Closed-walk bounds for the Kitaev model on the anisotropic honeycomb lattice, K = (2, 1)

Spins 1/2, with their three Pauli matrices Γ, sit on the infinite anisotropic honeycomb lattice. Its 2D cell has two sites (A1, A2), and A2(−1,0) is A2 shifted by (−1,0) cells. Each cell's three bonds form two symmetry classes:
class 1, K₁ = 2: A1–A2, A1–A2(−1,0) (making chains)
class 2, K₂ = 1: A1–A2(0,−1) (making dimers)
A site uses a different Γ for each of its bonds in H = Σ K ΓᵢΓⱼ. Bound the ground-state energy per site, e, without assuming a flux sector.

Bounds are rounded outwards (lower ones down, upper ones up), and any percentage after “over” down. Gaps come from the printed bounds.

Kitaev's mapping turns H into free Majorana fermions with conserved bond signs uᵢⱼ = −uⱼᵢ = ±1. For the best signs, e = −⟨|ε|⟩/2, averaged over the eigenvalues ε of Mᵢⱼ = iKuᵢⱼ. Row sums show |ε| ≤ 5. The moments μₙ = ⟨εⁿ⟩ count closed walks, and odd loops cancel against their reverses. Let w₁, w₂, w₃ be the mean product of iu around these loops, from −1 (π flux) to 1:
w₁: A1–A2–A1(1,0)–A2(1,−1)–A1(1,−1)–A2(0,−1), one hexagon a cell
w₂: A1–A2–A1(1,0)–A2(1,0)–A1(2,0)–A2(2,−1)–A1(2,−1)–A2(1,−1)–A1(1,−1)–A2(0,−1), one decagon a cell
w₃: A1–A2–A1(0,1)–A2(0,1)–A1(1,1)–A2(1,0)–A1(1,0)–A2(1,−1)–A1(1,−1)–A2(0,−1), two decagons a cell
With ΣK² = 9 at A1,
  μ₂ = 9
  μ₄ = 129
  μ₆ = 2121 + 96w₁
  μ₈ = 37377 + 4608w₁
  μ₁₀ = 687369 + 152640w₁ + 2560w₂ + 1280w₃

Cauchy–Schwarz gives e ≥ −√μ₂/2 ≥ −1.5000. An even polynomial that touches t = |ε| from above at 2 and 4 uses more:
  2816 + 1200t² − 48t⁴ + t⁶ − 3456t = (t − 2)²(t − 4)²(44 + 12t + t²) ≥ 0.
Averaging gives 3456⟨|ε|⟩ ≤ 9545 + 96w₁, which is at most 9641, at w₁ = 1. So e ≥ −9641/6912 > −1.3949.

For a trial sector, take u = 1 along each bond as listed. Then w₁ = 1, w₂ = 1 and w₃ = 1, and this sector has μ₄ = 129 and μ₆ = 2217. Hölder's inequality gives e ≤ −√(μ₂³/μ₄)/2 ≤ −1.1886, and polynomials under |ε| of degree 8, 12, 16, 20 and 60 give −1.3000, −1.3320, −1.3462, −1.3529 and −1.3616. An uncertified band sum is −1.3622.

Any even polynomial above |ε| on [0, 5] bounds e from below once every loop is given its worst flux. A linear program picks one of each degree, and Sturm's theorem checks it. An entry keeps the bound of an earlier polynomial, of the same or a lower degree, where that is higher. The last two columns describe the uncertified optimum, and like the gap they use the loop relations.
degree | loop types | e ≥ | with loop relations | relative gap to −1.3616 | touches at t | w₁, w₂, w₃
2 | 0 | −1.5000 | −1.5000 | 10% | 3.0 | –
4 | 0 | −1.4262 | −1.4262 | 4.7% | 2.4, 5.0 | –
6 | 1 | −1.3926 | −1.3926 | 2.3% | 1.9, 4.3 | 1
8 | 1 | −1.3805 | −1.3805 | 1.4% | 1.7, 3.8, 5.0 | 1
10 | 3 | −1.3729 | −1.3729 | 0.83% | 1.4, 3.3, 4.7 | 1, 1, 1
12 | 4 | −1.3702 | −1.3694 | 0.57% | 1.3, 3.0, 4.3, 5.0 | 1, 1, 1
14 | 12 | −1.3682 | −1.3672 | 0.41% | 1.1, 2.7, 4.0, 4.8 | 1, 1, 1
16 | 19 | −1.3679 | −1.3659 | 0.32% | 1.1, 2.5, 3.7, 4.6, 5.0 | 1, 1, 1
18 | 53 | −1.3678 | −1.3650 | 0.25% | 1.0, 2.3, 3.4, 4.3, 4.9 | 1, 1, 1
20 | 102 | −1.3678 | −1.3644 | 0.21% | 0.9, 2.1, 3.2, 4.1, 4.7, 5.0 | 1, 1, 1
The 12742 loop relations at degree 20 are among the linear inequalities that follow when two loops' signs fix that of a third.

The best lower bound is the table's entry for degree 20 with loop relations, from a separate polynomial that isn't printed. So −1.3644 ≤ e ≤ −1.3616. At degree 20 with the loop relations, w₁ ≤ 0.81 would force e ≥ −1.3614, so over 90% of those hexagons have zero flux; and w₂ ≤ 0.74 would force e ≥ −1.3614, so over 87% of those decagons have zero flux; and w₃ ≤ 0.67 would force e ≥ −1.3615, so over 83% of those decagons have zero flux.